Particular solutions in a convex heptagon

The vertices are A(4, 0), B(6, 0), C(7, 1), D(6, 4), E(5, 4), F(0, 3) and G(0, 1), anticlockwise. Enclose the lowest eigenvalues of the continuum −∇² with hard walls.

Bounds are rounded outwards (lower ones down, upper ones up), and the relative error ε is rounded up.

In polar coordinates about a corner, with θ = 0 on the next side and continuous across the polygon, write [ν] = J_ν(1.03r) sin νθ. If ν is a multiple of 180°/angle, this vanishes on both adjacent sides. The sum u of the terms below solves −∇²u = 1.03²u exactly, and is fitted to be small on the walls. Every fit starts from an accurate finite-element estimate of the level.

corner | angle | terms | r, θ at (4, 2) | value there
A | 165.96° | 0.6[1.085] + 0.26[2.169] − 0.12[3.254] | 2.000, 90.0° | 0.32729
B | 135° | 1.67[4/3] − 0.1[8/3] + 1.8[4] | 2.828, 90.0° | 0.70804
C | 116.57° | 1.32[1.544] + 1.19[3.088] | 3.162, 53.1° | 0.67591
D | 108.43° | 0.04[1.660] + 2.13[3.320] | 2.828, 45.0° | 0.26725
E | 168.69° | −1.68[1.067] − 0.21[2.134] − 1.89[3.201] | 2.236, 52.1° | −0.89288
F | 101.31° | 0.61[1.777] − 0.26[3.553] | 4.123, 76.0° | 0.19289
G | 104.04° | −0.03[1.730] − 0.7[3.460] | 4.123, 28.1° | −0.27998

side | u at its midpoint, corner by corner | proved bound on its size along the side
AB | 0.1593 − 0.8312 + 0.8607 − 0.1384 − 0.0442 = 0.0062 | 0.014
BC | 0.0941 − 0.4138 + 0.4756 − 0.1310 − 0.0222 = 0.0027 | 0.0046
CD | 0.1491 + 0.6902 − 0.7659 − 0.0667 − 0.0076 = −0.0009 | 0.014
DE | −0.020 − 0.215 + 0.294 + 0.0004 − 0.043 ≈ 0.016 | 0.028
EF | −0.101 − 0.347 + 0.010 + 0.341 + 0.082 = −0.015 | 0.028
FG | −0.0942 + 0.2784 − 0.1190 + 0.1325 − 0.1932 = 0.0045 | 0.0057
GA | 0.2877 − 0.5864 + 0.4831 − 0.4135 + 0.2196 = −0.0095 | 0.014

On the disc of radius 1.75 about (4, 2), the angular mean of u is 0.999 J₀(1.03r), whose square integrates to 0.999²π×1.75²(J₀² + J₁²), with J₀ = 0.339 and J₁ = 0.582 at the rim. So ‖u‖ ≥ 2.08. Then ε = (wall maximum)√area/‖u‖ ≤ 0.028√21.5/2.08 ≤ 0.063, and Moler–Payne puts a level between 1.03²/(1 ± ε), in [0.99, 1.14]. It is λ₁, since finite elements prove λ₂ ≥ 1.90. Longer sums, with the wavenumber refitted, give:

terms | relative error ε | lower | upper | time
24 | 0.012 | 1.047 | 1.074 | 0.4 s
32 | 0.0018 | 1.0584 | 1.0623 | 0.5 s
40 | 9.4×10⁻⁵ | 1.06020 | 1.06041 | 0.6 s
48 | 1.2×10⁻⁵ | 1.060290 | 1.060316 | 0.8 s

With one corner left out and all 40 terms placed at the others, ε is 0.021 without A (ν = 1.085), 0.013 without B (ν = 4/3), 0.011 without E (ν = 1.067), 0.0063 without C (ν = 1.544), 0.0036 without D (ν = 1.660), 0.0017 without G (ν = 1.730) and 0.0014 without F (ν = 1.777).

Higher levels are enclosed in the same way, and numbered by finite-element bounds on their neighbours.

level | the one before ≤ | the next ≥ | ε, 48 terms | enclosure
2 | 1.07 | 3.03 | 5.1×10⁻⁶ | 1.917936 to 1.917957
3 | 1.92 | 3.20 | 3.3×10⁻⁵ | 3.07374 to 3.07395
4 | 3.08 | 4.47 | 6.4×10⁻⁵ | 3.23910 to 3.23953